Temple's bound by hand for the lowest S level of charges −3, −1, +9 with masses 5, 1, 45

Particles 1, 2 and 3 have charges −3, −1, +9 and masses 5, 1, 45, and move in continuous space. With ħ = 1,
H = p₁²/10 + p₂²/2 + p₃²/90 − 27/r₁ − 9/r₂ + 3/r₁₂,
where r₁ and r₂ are measured from particle 3 and p₃ = −p₁ − p₂.
The S sector has L = 0 and even parity. Its continuum starts at E∞ = −1640.25, the 1s energy of the pair (1, 3), whose reduced mass is 4.5. Enclose its lowest level E₁ with a single exponential, relative to the binding energy B = E∞ − E₁.

Bounds are rounded outwards (lower ones down, upper ones up). Gaps and the final percentages come from the printed numbers.

Removing the recoil. Particle 3's kinetic energy and a share of particle 1's attraction form a hydrogenic problem, so p₃²/90 − 2.7/r₁ ≥ −45 × 2.7²/2. That leaves an atom with a fixed centre:
H ≥ H′ = p₁²/10 + p₂²/2 − 24.3/r₁ − 9/r₂ + 3/r₁₂ − 164.025

The next level. Removing the positive term 3/r₁₂ lowers the first levels to −1680.75 (1s1s), −1650.375 (1s2s) and −1644.75 (1s3s). On 1s1s and 1s2s, r₁₂ has the matrix D ≈ [0.16727, −0.061952; −0.061952, 0.66682], and by Cauchy–Schwarz 1/r₁₂ is at least the operator that is D⁻¹ on them and 0 elsewhere (Bazley's projection). Adding 3D⁻¹ to their energies gives [−1662.1758, 1.7257; 1.7257, −1645.7157], with eigenvalues −1662.35 and −1645.54. 1s3s and the higher states stay put, so, rounding down, E₂ ≥ −1645.6. With no level in between, (H − E₁)(H + 1645.6) ≥ 0, which is Temple's E₁ ≥ ⟨H⟩ − σ²/(−1645.6 − ⟨H⟩) for a state with ⟨H⟩ < −1645.6 and variance σ².

An uncorrelated function. Take φ = exp(−121.5r₁ − 5r₂), with θᵢ the angle at particle i:
Hφ/φ = −59509/36 − 35/(9r₂) + 3/r₁₂ − 13.5 cos θ₃.
Here ⟨1/r₂⟩ = 5, ⟨1/r₁₂⟩ ≈ 4.985 and ⟨cos θ₃⟩ = 0, so ⟨H⟩ ≈ −1653.028 − 19.444 + 14.955 = −1657.517, which rounds up to −1657.51. Also ⟨1/r₁₂²⟩ ≈ 49.17, ⟨1/r₂²⟩ = 50, ⟨1/(r₂r₁₂)⟩ ≈ 47.07, ⟨cos² θ₃⟩ = 1/3 and ⟨cos θ₃/r₁₂⟩ ≈ 0.1823. The covariances of 1/r₂, 1/r₁₂ and cos θ₃ are
[25.00, 22.15, 0; 22.15, 24.32, 0.1823; 0, 0.1823, 0.3333].
Weighted by the coefficients in Hφ/φ, the diagonal gives 378.1 + 218.9 + 60.7 and the cross terms −531.6, so σ² ≈ 126.1. Subtracting 126.1/11.91 gives −1668.10 ≤ E₁ ≤ −1657.51.

A correlated function. Take φ = exp(−121.5r₁ − 5r₂ − 0.35r₁₂):
Hφ/φ ≈ −1653.101 − 35/(9r₂) + 3.42/r₁₂ − 8.505 cos θ₁ − 1.75 cos θ₂ − 13.5 cos θ₃.
Here ⟨1/r₂⟩ ≈ 5.3488, ⟨1/r₁₂⟩ ≈ 5.3326, ⟨cos θ₁⟩ ≈ 0.041009, ⟨cos θ₂⟩ ≈ 0.99652 and ⟨cos θ₃⟩ ≈ 0.0028706, so ⟨H⟩ ≈ −1653.101 − 20.801 + 18.237 − 0.349 − 1.744 − 0.039 = −1657.797, which rounds up to −1657.79. The covariances of 1/r₂, 1/r₁₂, cos θ₁, cos θ₂ and cos θ₃ are
[28.565, 25.152, 0.20701, −0.063363, −1.8253e-4; 25.152, 27.816, −0.0025518, −0.062008, 0.20701; 0.20701, −0.0025518, 0.33301, −5.1035e-4, −0.33132; −0.063363, −0.062008, −5.1035e-4, 4.8733e-4, −5.2151e-4; −1.8253e-4, 0.20701, −0.33132, −5.2151e-4, 0.33336].
Weighted by the coefficients in Hφ/φ, the diagonal gives 432.0 + 325.3 + 24.1 + 0.001 + 60.8 and the cross terms −750.6, so σ² ≈ 91.6. Subtracting 91.6/12.19 gives −1665.31 ≤ E₁ ≤ −1657.79.

For scale, a separate calculation with 111 Hylleraas terms gives −1657.9682 ≤ E₁ ≤ −1657.9664, whose upper end gives B ≈ 17.7. These are several choices of exp(−αr₁ − βr₂ + γr₁₂), some tuned on a coarse grid:
choice | α, β, γ | E₁ ≤ | σ² | E₁ ≥ | gap/B
hydrogenic | 121.5, 8.8043…, 0 | −1653.689 | 768.5 | −1748.7 | 5.4
tuned for ⟨H⟩ at γ = 0 | 121.5, 6, 0 | −1657.92 | 135 | −1668.88 | 0.62
tuned for Temple at γ = 0 | 121.5, 5, 0 | −1657.51 | 126.1 | −1668.10 | 0.60
tuned for ⟨H⟩ | 121.5, 6, 0 | −1657.92 | 135 | −1668.88 | 0.62
tuned for Temple | 121.5, 5, −0.35 | −1657.79 | 91.6 | −1665.31 | 0.42
exact cusps | 121.5, 8.8043…, 2.5 | −1656.84 | 2365 | −1868 | 12

One more term, ψ = (1 + t f) exp(−121.5r₁ − 5r₂ − 0.35r₁₂), with t chosen for the lower bound:
f | t | E₁ ≤ | σ² | E₁ ≥ | gap/B
r₁r₂ cos θ₃ | 0.41 | −1657.79 | 87.2 | −1664.95 | 0.40
r₂² | 5.6 | −1654.44 | 73.99 | −1662.81 | 0.47
The table leaves out f = r₁₂, r₁₂², (r₁ − r₂)², r₁r₂, r₁, r₂ and (r₁₂ − r₂), each of which removes under 3% of the lower bound's error. For f = r₂², in Lehmann's form, E₁ ≥ −1645.6 + ‖(H + 1645.6)ψ‖²/⟨ψ|H + 1645.6|ψ⟩ ≈ −1645.6 − (240.36 + 27.686t + 2.1271t²)/(12.196 + 2.2442t + 0.066575t²), which at t = 5.6 is at least −1662.81.

Measured from −1657.9664, that function's upper bound is 20% of B higher and its lower bound 27% lower, against 130% without repulsion. Bazley's small matrix itself gives E₁ ≥ −1662.4, which is 25% lower, and so beats every Temple bound from these one- and two-term functions.